# A lower bound from separate bonds, with squares for the couplings between them: 4 electrons in 6 orbitals of H₂ beside beryllium dihydride, 3.25 Å apart

H₂ beside beryllium dihydride, stacked in parallel 3.25 Å apart (atoms 1 to 2 are the first one's). It lies in the yz plane. Bond lengths in Å: H1–H2 0.78; Be–H4 1.28. We keep 4 electrons in 6 atom-centred combinations of RHF/cc-pVDZ orbitals, and freeze the other 4. They are 1 = s(H1), 2 = s(H2), 3 = sp(Be→H4), 4 = s(H4), 5 = px(Be), 6 = pz(Be). Only the Coulomb integrals (pp|qq) and the larger exchange integrals (pq|pq) are kept, and the mean field of the others is included in h. Off-diagonal elements of h that are smaller than 20 millihartree are dropped.

H = Σ h_pq E_pq + ½ Σ (pq|rs) (E_pq E_rs − δ_qr E_ps), where E_pq = a†_p↑ a_q↑ + a†_p↓ a_q↓. It is defined by these rounded integrals, in millihartree, with h_pq = h_qp and (pq|rs) = (qp|rs) = (rs|pq). Any others are zero.
h11 = −1222, h22 = −1196, h33 = −845, h44 = −1132, h55 = −815, h66 = −848, h12 = −315, h13 = −24, h16 = −24, h26 = −24, h34 = −352
(11|11) = 789, (11|22) = 470, (11|33) = 165, (11|44) = 157, (11|55) = 154, (11|66) = 171, (22|22) = 789, (22|33) = 155, (22|44) = 141, (22|55) = 154, (22|66) = 171, (33|33) = 443, (33|44) = 421, (33|55) = 358, (33|66) = 361, (44|44) = 886, (44|55) = 299, (44|66) = 301, (55|55) = 365, (55|66) = 329, (66|66) = 370
(35|35) = 55, (36|36) = 56

Proved bounds are rounded outwards, the gaps between them come from the printed numbers, and a number after “at most” is rounded up. Means, estimates and other approximate numbers below are rounded one at a time, so a list of them can miss its exact total in the last digit, and one that shows as zero may just be small. The bounds and gains that are used to compare choices come from unrounded coefficients, so a proof with rounded ones can differ from them. Choices that are combined are tuned again together, so their gains do not simply add.

The aim is to bound the lowest energy E of 4 electrons from below, while solving nothing larger than two orbitals. Write E12 for E_pq with p = 1 and q = 2, n1 = E11, T12 = E12 + E21, d1 = n1 (n1 − 1)/2 for double occupation, and |X|² = X†X.

An exchange integral K = (pq|pq) contributes −½ K n_p n_q − 2K S_p·S_q + K P_pq to H, where S_p is the spin in orbital p and P_pq = (E_pq² + E_qp²)/2 moves a pair. Between fragments, count its first term as part of the Coulomb repulsion.

## Choosing the fragments

Keep together pairs of orbitals that form bonds in the Hartree–Fock state, and give each fragment the number of electrons that it has there, rounded:
A: orbitals 1 and 2, joined by h12 = −315, with two electrons
B: orbitals 3 and 4, joined by h34 = −352, with two electrons
C: orbital 5, with no electrons
F: orbital 6, with no electrons
Solving each bond in the mean field of the rest gives occupations near m = (1, 1, 0.9, 1.1, 0, 0). The potential that these put on each orbital from the other fragments is (321.2, 294.6, 320, 298, 934.35, 972.8). Measure each fragment's excess of electrons Q, and each bond's dipole D, from them:
QA = n1 + n2 − 2, QB = n3 + n4 − 2, QC = n5, QF = n6
DA = (n1 − n2)/2, DB = (n3 − n4)/2 + 0.1

Then, with the mean field's double counting as the constant,
H = −615.8 + HA + HB + HC + HF + W − 24 T13 − 24 T16 − 24 T26 − 110 S3·S5 + 55 P35 − 112 S3·S6 + 56 P36
HA = −900.8 n1 − 901.4 n2 + 789 d1 + 789 d2 + 470 n1 n2 − 315 T12
HB = −525 n3 − 834 n4 + 443 d3 + 886 d4 + 421 n3 n4 − 352 T34
HC = 119.35 n5 + 365 d5
HF = 124.8 n6 + 370 d6
W = 154.5 QA QB + 154 QA QC + 171 QA QF + 11 QA DB + 314.75 QB QC + 317 QB QF + 13 QB DA + 329 QC QF + 31.5 QC DB + 32 QF DB − 6 DA DB

## A trial state

Each bond's lowest singlet comes from a 3 × 3 matrix. With the electrons created in the order of their orbitals, up before down, the fragments' states are close to
φA = 39|20⟩ + 50|↑↓⟩ − 50|↓↑⟩ + 39|02⟩, with ⟨HA⟩ ≈ −1822.6 and ⟨DA²⟩ ≈ 0.38
φB = 38|20⟩ + 50|↑↓⟩ − 50|↓↑⟩ + 47|02⟩, with ⟨HB⟩ ≈ −1534.5 and ⟨DB²⟩ ≈ 0.41
φC = |0⟩, with ⟨HC⟩ ≈ 0.0
φF = |0⟩, with ⟨HF⟩ ≈ 0.0
From the unrounded means, their product Φ has an energy of about −3972.9. Mixing in a little of what the couplings do to it, in amounts that are tuned numerically with the whole of H, gives
ψ = (1 + 0.04 E61 + 0.04 E62) Φ
and summing exactly over its determinants shows that E ≤ −3976.8.

## A first bound

Each T lies between −2 and 2, so the hops between fragments contribute at least −144. Each P_pq − 2 S_p·S_q is at least −1, as its two parts act on different occupations, so the exchange contributes at least −111. W has only cross terms, and since 2xy ≥ −x² − y², it becomes a sum of squares once enough of each Q² and D² is added. What is added is subtracted from that fragment's Hamiltonian. The amounts are tuned numerically. A Q² costs nothing so long as the fragment still prefers its own number of electrons, but a D² costs its mean value, so the tuning keeps those small.

Completing squares exactly, with the last Q eliminated, confirms that
W + 421 QA² + 349 QB² + 179 QC² + 183 QF² + 3 DA² + 4 DB² ≥ 0.
Subtract from each fragment's Hamiltonian all the terms that were added for it to complete squares, and also μQ, with μ = −65, which changes nothing as the Q add up to zero. Its lowest levels with each number of electrons, rounded down, are then these.

| fragment | 0 | 1 | 2 | 3 | 4 |
| --- | --- | --- | --- | --- | --- |
| A | −1814.0 | −1702.9 | −1823.8 | −1646.1 | −1700.4 |
| B | −1526.1 | −1478.8 | −1536.2 | −1175.5 | −971.1 |
| C | 0.0 | 5.3 | 17.7 | none | none |
| F | 0.0 | 6.8 | 17.6 | none | none |

Adding the lowest of each gives E ≥ −615.8 − 144 − 111 − 1823.8 − 1536.2 = −4230.8.

The lower bound is at most 254.0 below the upper bound. Evaluating each nonnegative part in ψ shows where that slack lies.

| part | slack |
| --- | --- |
| the bound on the hops | 136.5 |
| the bound on the exchange | 111.0 |
| the quadratic form | 5.5 |
| fragment A, above its lowest level | 0.8 |
| fragment B, above its lowest level | 0.1 |
| fragment C, above its lowest level | 0.0 |
| fragment F, above its lowest level | 0.0 |
| rounding of the total and of the rows above | 0.1 |

## What to improve

The couplings lower the energy from Φ to ψ by only about 3.9, as they act at second order, while this bound pays for them at first order. The cure is to use squares whose large part gives zero on Φ.

For the hops, it may help to use each bond's bonding and antibonding orbitals, which are nearly full and nearly empty unless the bond is stretched. Name them after the bond, with a star for antibonding. Before normalizing, simple ones are
A = (1, 1) and A* = (1, −1) on orbitals 1 and 2, with ⟨nA*⟩ ≈ 0.03 in φA
B = (1, 1) and B* = (1, −1) on orbitals 3 and 4, with ⟨nB*⟩ ≈ 0.02 in φB
Between the normalized orbitals, the hops are
−12 T(A, B) − 12 T(A, B*) − 12 T(A*, B) − 12 T(A*, B*) − (48/√2) T(A, 6)

With the best coefficients, better squares would gain this much (computed, not proved).

| better squares for | gain |
| --- | --- |
| the hops as they stand | 128.6 |
| the hops in terms of bonding and antibonding orbitals | 135.6 |
| the exchange | 108.4 |
| the dipoles | 2.6 |

The gain for the dipoles alone is no more than 2% of the gap between the bounds, so we don't try those squares together with the others.

Combined with the exchange, the two ways of treating the hops would gain about 232.8 and 241.5 in all, when tuned together. Treat the hops in terms of bonding and antibonding orbitals and the exchange.

Besides rounding, two things can make a proof fall short: its tuning leaves safety margins, and it doesn't split a coupling between two fragments if either unrounded part would be under a fifth of it.

## Squares for the hops that Pauli's principle blocks

A hop τ T between two nearly full orbitals p and q can hardly act. Summing over spin, |α a_p† − τ a_q†|²/α = τ T_pq + α (2 − n_p) + (τ²/α)(2 − n_q), in which both new terms nearly vanish on Φ. Between two nearly empty orbitals, use |α a_p + τ a_q|²/α in the same way. With α tuned, and rounding up,
−12 T(A, B) + 9(2 − nA) + 16(2 − nB) ≥ 0
−12 T(A*, B*) + 9 nA* + 16 nB* ≥ 0

## Squares for the charge transfer

Let [Q > 0] and [Q < 0] project on too many and too few electrons in the fragment of orbital p. Removing an electron from p either starts from Q > 0 or ends at Q < 0, so, summing over spin,
|α a_p [Q > 0] + τ a_q|²/α + |α′ a_p† [Q < 0] − τ a_q†|²/α′ = τ T_pq + α n_p [Q > 0] + (τ²/α) n_q + α′ (2 − n_p) [Q < 0] + (τ²/α′)(2 − n_q).
The terms with α and α′ act only on ionized fragments, whose levels have room to come down. A hop's coefficient can be split into a part τ for each of its ends, to use the room in both fragments. With tuned values, and rounding up,
−12 T(A, B*) + 550 nB* [QB > 0] + 0.3 nA + 21(2 − nB*) [QB < 0] + 6.9(2 − nA) ≥ 0
−12 T(A*, B) + 488 nA* [QA > 0] + 0.3 nB + 10.3(2 − nA*) [QA < 0] + 14(2 − nB) ≥ 0
−(48/√2) T(A, 6) + 86 nA [QA > 0] + 13.4 n6 + 343(2 − nA) [QA < 0] + 3.4(2 − n6) ≥ 0

## Squares for the exchange

The spin S_p of one orbital in a bond turns the bond's singlet into its triplet. So does the anti-Hermitian spin current S_pq − S_qp, where S_pq = ½ a_p† σ a_q with σ the Pauli matrices. A combination Y of the two annihilates the singlet if, apart from its sign, the current's coefficient is the covalent amplitude divided by the sum of the ionic ones. Rounding that gives
Y3 = S3 − 0.59(S34 − S43)

The spin of a filled or empty orbital gives zero on Φ as it is, so there Y_p = S_p. For a spin S_r in another fragment, summing over components, |α Y_p + ½ τ S_r|²/α = τ S_p·S_r + α |Y_p|² + (τ²/4α) S_r², and α can grow until an excited level of p's fragment comes down to its ground state. With tuned values, and rounding up,
−110 S3·S5 + 16.4|Y3|² + 185 S5² ≥ 0
−112 S3·S6 + 19.4|Y3|² + 162 S6² ≥ 0

Removing a pair from orbital p, with b_p = a_p↓ a_p↑, either starts from Q > 0 in its fragment or ends at Q < −1. With brackets for the projectors on these, and e_p = 1 − n_p + d_p for an empty orbital, the squares |α b_p [Q > 0] + τ b_q|²/α + |α′ b_p† [Q < −1] + τ b_q†|²/α′ give, after rounding up,
55 P35 + 317 d5 [QC > 0] + 9.6 d3 ≥ 0
56 P36 + 263 d6 [QF > 0] + 12 d3 ≥ 0

## The improved bound

Completing squares exactly, with the last Q eliminated, confirms that
W + 43 QA² + 213 QB² + 159 QC² + 172 QF² + 3 DA² + 8 DB² ≥ 0.
Subtract from each fragment's Hamiltonian all the terms that were added for it to complete squares, and also μQ, with μ = −182, which changes nothing as the Q add up to zero. Its lowest levels with each number of electrons, rounded down, are then these.

| fragment | 0 | 1 | 2 | 3 | 4 |
| --- | --- | --- | --- | --- | --- |
| A | −1274.4 | −1821.7 | −1825.1 | −1820.7 | −1121.0 |
| B | −1318.1 | −1536.9 | −1542.9 | −1538.8 | −1347.3 |
| C | 0.0 | 3.6 | 14.7 | none | none |
| F | −6.8 | −3.5 | 5.8 | none | none |

Adding the lowest of each gives E ≥ −615.8 − 1825.1 − 1542.9 − 6.8 = −3990.6.

The lower bound is at most 13.8 below the upper bound. Evaluating each nonnegative part in ψ shows where that slack lies.

| part | slack |
| --- | --- |
| the squares for T(A, B) | 0.6 |
| the squares for T(A, B*) | 0.8 |
| the squares for T(A*, B) | 1.0 |
| the squares for T(A*, B*) | 0.6 |
| the squares for T(A, 6) | 1.5 |
| the squares for S3·S5 | 0.0 |
| the squares for P35 | 1.6 |
| the squares for S3·S6 | 0.8 |
| the squares for P36 | 2.0 |
| the quadratic form | 4.7 |
| fragment A, above its lowest level | 0.1 |
| fragment B, above its lowest level | 0.1 |
| fragment C, above its lowest level | 0.0 |
| fragment F, above its lowest level | 0.0 |

## Result

So −3990.6 ≤ E ≤ −3976.8 is proved for this Hamiltonian. The window is 13.8 millihartree wide. Diagonalizing in floating point gives E ≈ −3978.7, which isn't part of the proof.

# The same method for 4 electrons in 6 orbitals of H₂ beside beryllium dihydride, 2.55 Å apart

H₂ beside beryllium dihydride, stacked in parallel 2.55 Å apart (atoms 1 to 2 are the first one's). It lies in the yz plane. Bond lengths in Å: H1–H2 0.78; Be–H4 1.28. We keep 4 electrons in 6 atom-centred combinations of RHF/cc-pVDZ orbitals, and freeze the other 4. They are 1 = s(H1), 2 = s(H2), 3 = sp(Be→H4), 4 = s(H4), 5 = px(Be), 6 = pz(Be). Only the Coulomb integrals (pp|qq) and the larger exchange integrals (pq|pq) are kept, and the mean field of the others is included in h. Off-diagonal elements of h that are smaller than 20 millihartree are dropped.

H = Σ h_pq E_pq + ½ Σ (pq|rs) (E_pq E_rs − δ_qr E_ps), where E_pq = a†_p↑ a_q↑ + a†_p↓ a_q↓. It is defined by these rounded integrals, in millihartree, with h_pq = h_qp and (pq|rs) = (qp|rs) = (rs|pq). Any others are zero.
h11 = −1305, h22 = −1260, h33 = −923, h44 = −1199, h55 = −889, h66 = −934, h12 = −315, h13 = −55, h14 = 21, h16 = −52, h26 = −51, h34 = −354
(11|11) = 799, (11|22) = 475, (11|33) = 207, (11|44) = 195, (11|55) = 188, (11|66) = 214, (22|22) = 799, (22|33) = 189, (22|44) = 167, (22|55) = 188, (22|66) = 214, (33|33) = 446, (33|44) = 422, (33|55) = 360, (33|66) = 367, (44|44) = 887, (44|55) = 299, (44|66) = 304, (55|55) = 365, (55|66) = 333, (66|66) = 379
(35|35) = 56, (36|36) = 56

The aim is to bound the lowest energy E of 4 electrons from below, while solving nothing larger than two orbitals.

## Choosing the fragments

Keep together pairs of orbitals that form bonds in the Hartree–Fock state, and give each fragment the number of electrons that it has there, rounded:
A: orbitals 1 and 2, joined by h12 = −315, with two electrons
B: orbitals 3 and 4, joined by h34 = −354, with two electrons
C: orbital 5, with no electrons
F: orbital 6, with no electrons
Solving each bond in the mean field of the rest gives occupations near m = (1, 1, 0.9, 1.1, 0, 0). The potential that these put on each orbital from the other fragments is (400.8, 353.8, 396, 362, 1003.7, 1067.5). Measure each fragment's excess of electrons Q, and each bond's dipole D, from them:
QA = n1 + n2 − 2, QB = n3 + n4 − 2, QC = n5, QF = n6
DA = (n1 − n2)/2, DB = (n3 − n4)/2 + 0.1

Then, with the mean field's double counting as the constant,
H = −754.6 + HA + HB + HC + HF + W − 55 T13 + 21 T14 − 52 T16 − 51 T26 − 112 S3·S5 + 56 P35 − 112 S3·S6 + 56 P36
HA = −904.2 n1 − 906.2 n2 + 799 d1 + 799 d2 + 475 n1 n2 − 315 T12
HB = −527 n3 − 837 n4 + 446 d3 + 887 d4 + 422 n3 n4 − 354 T34
HC = 114.7 n5 + 365 d5
HF = 133.5 n6 + 379 d6
W = 189.5 QA QB + 188 QA QC + 214 QA QF + 17 QA DB + 315.5 QB QC + 321.5 QB QF + 23 QB DA + 333 QC QF + 33 QC DB + 35 QF DB − 10 DA DB

## A trial state

Each bond's lowest singlet comes from a 3 × 3 matrix. With the electrons created in the order of their orbitals, up before down, the fragments' states are close to
φA = 39|20⟩ + 50|↑↓⟩ − 50|↓↑⟩ + 39|02⟩, with ⟨HA⟩ ≈ −1823.9 and ⟨DA²⟩ ≈ 0.38
φB = 38|20⟩ + 50|↑↓⟩ − 50|↓↑⟩ + 47|02⟩, with ⟨HB⟩ ≈ −1542.2 and ⟨DB²⟩ ≈ 0.41
φC = |0⟩, with ⟨HC⟩ ≈ 0.0
φF = |0⟩, with ⟨HF⟩ ≈ 0.0
From the unrounded means, their product Φ has an energy of about −4120.7. Mixing in a little of what the couplings do to it, in amounts that are tuned numerically with the whole of H, gives
ψ = (1 + 0.02 E13 + 0.04 E31 + 0.02 E32 − 0.02 E41 + 0.09 E61 + 0.09 E62) Φ
and summing exactly over its determinants shows that E ≤ −4142.8.

## A first bound

Each T lies between −2 and 2, so the hops between fragments contribute at least −358. Each P_pq − 2 S_p·S_q is at least −1, as its two parts act on different occupations, so the exchange contributes at least −112.

Completing squares exactly, with the last Q eliminated, confirms that
W + 364 QA² + 294 QB² + 234 QC² + 247 QF² + 5 DA² + 6 DB² ≥ 0.
Subtract from each fragment's Hamiltonian all the terms that were added for it to complete squares, and also μQ, with μ = −176, which changes nothing as the Q add up to zero. Its lowest levels with each number of electrons, rounded down, are then these.

| fragment | 0 | 1 | 2 | 3 | 4 |
| --- | --- | --- | --- | --- | --- |
| A | −1808.0 | −1761.5 | −1825.8 | −1470.9 | −1226.8 |
| B | −1528.1 | −1539.8 | −1544.7 | −1015.2 | −531.1 |
| C | 0.0 | 56.7 | 10.4 | none | none |
| F | 0.0 | 62.5 | 10.0 | none | none |

Adding the lowest of each gives E ≥ −754.6 − 358 − 112 − 1825.8 − 1544.7 = −4595.1.

The lower bound is at most 452.3 below the upper bound.

| part | slack |
| --- | --- |
| the bound on the hops | 316.1 |
| the bound on the exchange | 112.0 |
| the quadratic form | 18.2 |
| fragment A, above its lowest level | 2.3 |
| fragment B, above its lowest level | 1.7 |
| fragment C, above its lowest level | 0.0 |
| fragment F, above its lowest level | 1.9 |
| rounding of the total and of the rows above | 0.1 |

## What to improve

The couplings lower the energy from Φ to ψ by only about 22.1, as they act at second order, while this bound pays for them at first order.

For the hops, it may help to use each bond's bonding and antibonding orbitals, which are nearly full and nearly empty unless the bond is stretched. Before normalizing, simple ones are
A = (1, 1) and A* = (1, −1) on orbitals 1 and 2, with ⟨nA*⟩ ≈ 0.03 in φA
B = (1, 1) and B* = (1, −1) on orbitals 3 and 4, with ⟨nB*⟩ ≈ 0.02 in φB
Between the normalized orbitals, the hops are
−17 T(A, B) − 38 T(A, B*) − 17 T(A*, B) − 38 T(A*, B*) − (103/√2) T(A, 6) − (1/√2) T(A*, 6)

With the best coefficients, better squares would gain this much (computed, not proved).

| better squares for | gain |
| --- | --- |
| the hops as they stand | 270.0 |
| the hops in terms of bonding and antibonding orbitals | 320.9 |
| the exchange | 109.7 |
| the dipoles | 4.0 |

The gain for the dipoles alone is no more than 2% of the gap between the bounds, so we don't try those squares together with the others.

Combined with the exchange, the two ways of treating the hops would gain about 369.7 and 423.4 in all, when tuned together. Treat the hops in terms of bonding and antibonding orbitals and the exchange.

## Squares for the hops that Pauli's principle blocks

With α tuned, and rounding up,
−17 T(A, B) + 12.1(2 − nA) + 24(2 − nB) ≥ 0
−38 T(A*, B*) + 33.2 nA* + 43.6 nB* ≥ 0
−(1/√2) T(A*, 6) + 0.7 nA* + 0.8 n6 ≥ 0

## Squares for the charge transfer

With tuned values, and rounding up,
−38 T(A, B*) + 460 nB* [QB > 0] + 3.2 nA + 54.4(2 − nB*) [QB < 0] + 26.6(2 − nA) ≥ 0
−17 T(A*, B) + 289 nA* [QA > 0] + nB + 10.4(2 − nA*) [QA < 0] + 28(2 − nB) ≥ 0
−(103/√2) T(A, 6) + 143 nA [QA > 0] + 37.1 n6 + 374(2 − nA) [QA < 0] + 14.2(2 − n6) ≥ 0

## Squares for the exchange

The spin S_p of one orbital in a bond turns the bond's singlet into its triplet. So does the anti-Hermitian spin current S_pq − S_qp, where S_pq = ½ a_p† σ a_q with σ the Pauli matrices. A combination Y of the two annihilates the singlet if, apart from its sign, the current's coefficient is the covalent amplitude divided by the sum of the ionic ones. Rounding that gives
Y3 = S3 − 0.59(S34 − S43)

With tuned values, and rounding up,
−112 S3·S5 + 33|Y3|² + 95.2 S5² ≥ 0
−112 S3·S6 + 48.3|Y3|² + 65 S6² ≥ 0

Removing a pair from orbital p, with b_p = a_p↓ a_p↑, either starts from Q > 0 in its fragment or ends at Q < −1. With brackets for the projectors on these, and e_p = 1 − n_p + d_p for an empty orbital, the squares |α b_p [Q > 0] + τ b_q|²/α + |α′ b_p† [Q < −1] + τ b_q†|²/α′ give
56 P35 + 178 d5 [QC > 0] + 17.7 d3 ≥ 0
20 P36 + 32 d3 [QB > 0] + 12.5 d6 + 329 e3 [QB < −1] + 1.3 e6 ≥ 0
36 P36 + 94 d6 [QF > 0] + 13.8 d3 ≥ 0

## The improved bound

Completing squares exactly, with the last Q eliminated, confirms that
W + 52 QA² + 188 QB² + 161 QC² + 181 QF² + 5 DA² + 11 DB² ≥ 0.
Subtract from each fragment's Hamiltonian all the terms that were added for it to complete squares, and also μQ, with μ = −122, which changes nothing as the Q add up to zero. Its lowest levels with each number of electrons, rounded down, are then these.

| fragment | 0 | 1 | 2 | 3 | 4 |
| --- | --- | --- | --- | --- | --- |
| A | −1298.2 | −1832.2 | −1834.6 | −1828.2 | −1025.0 |
| B | −1538.0 | −1551.0 | −1555.8 | −1549.9 | −1287.9 |
| C | 0.0 | 4.3 | 16.4 | none | none |
| F | −29.7 | −26.4 | −16.3 | none | none |

Adding the lowest of each gives E ≥ −754.6 − 1834.6 − 1555.8 − 29.7 = −4174.7.

The lower bound is at most 31.9 below the upper bound.

| part | slack |
| --- | --- |
| the squares for T(A, B) | 1.1 |
| the squares for T(A, B*) | 3.5 |
| the squares for T(A*, B) | 2.6 |
| the squares for T(A*, B*) | 1.9 |
| the squares for T(A, 6) | 6.6 |
| the squares for T(A*, 6) | 0.0 |
| the squares for S3·S5 | 0.0 |
| the squares for P35 | 3.0 |
| the squares for S3·S6 | 1.5 |
| the squares for P36 | 3.6 |
| the quadratic form | 7.2 |
| fragment A, above its lowest level | 0.4 |
| fragment B, above its lowest level | 0.3 |
| fragment C, above its lowest level | 0.0 |
| fragment F, above its lowest level | 0.1 |
| rounding of the total and of the rows above | 0.1 |

## Result

So −4174.7 ≤ E ≤ −4142.8 is proved for this Hamiltonian. The window is 31.9 millihartree wide. Diagonalizing in floating point gives E ≈ −4144.7, which isn't part of the proof.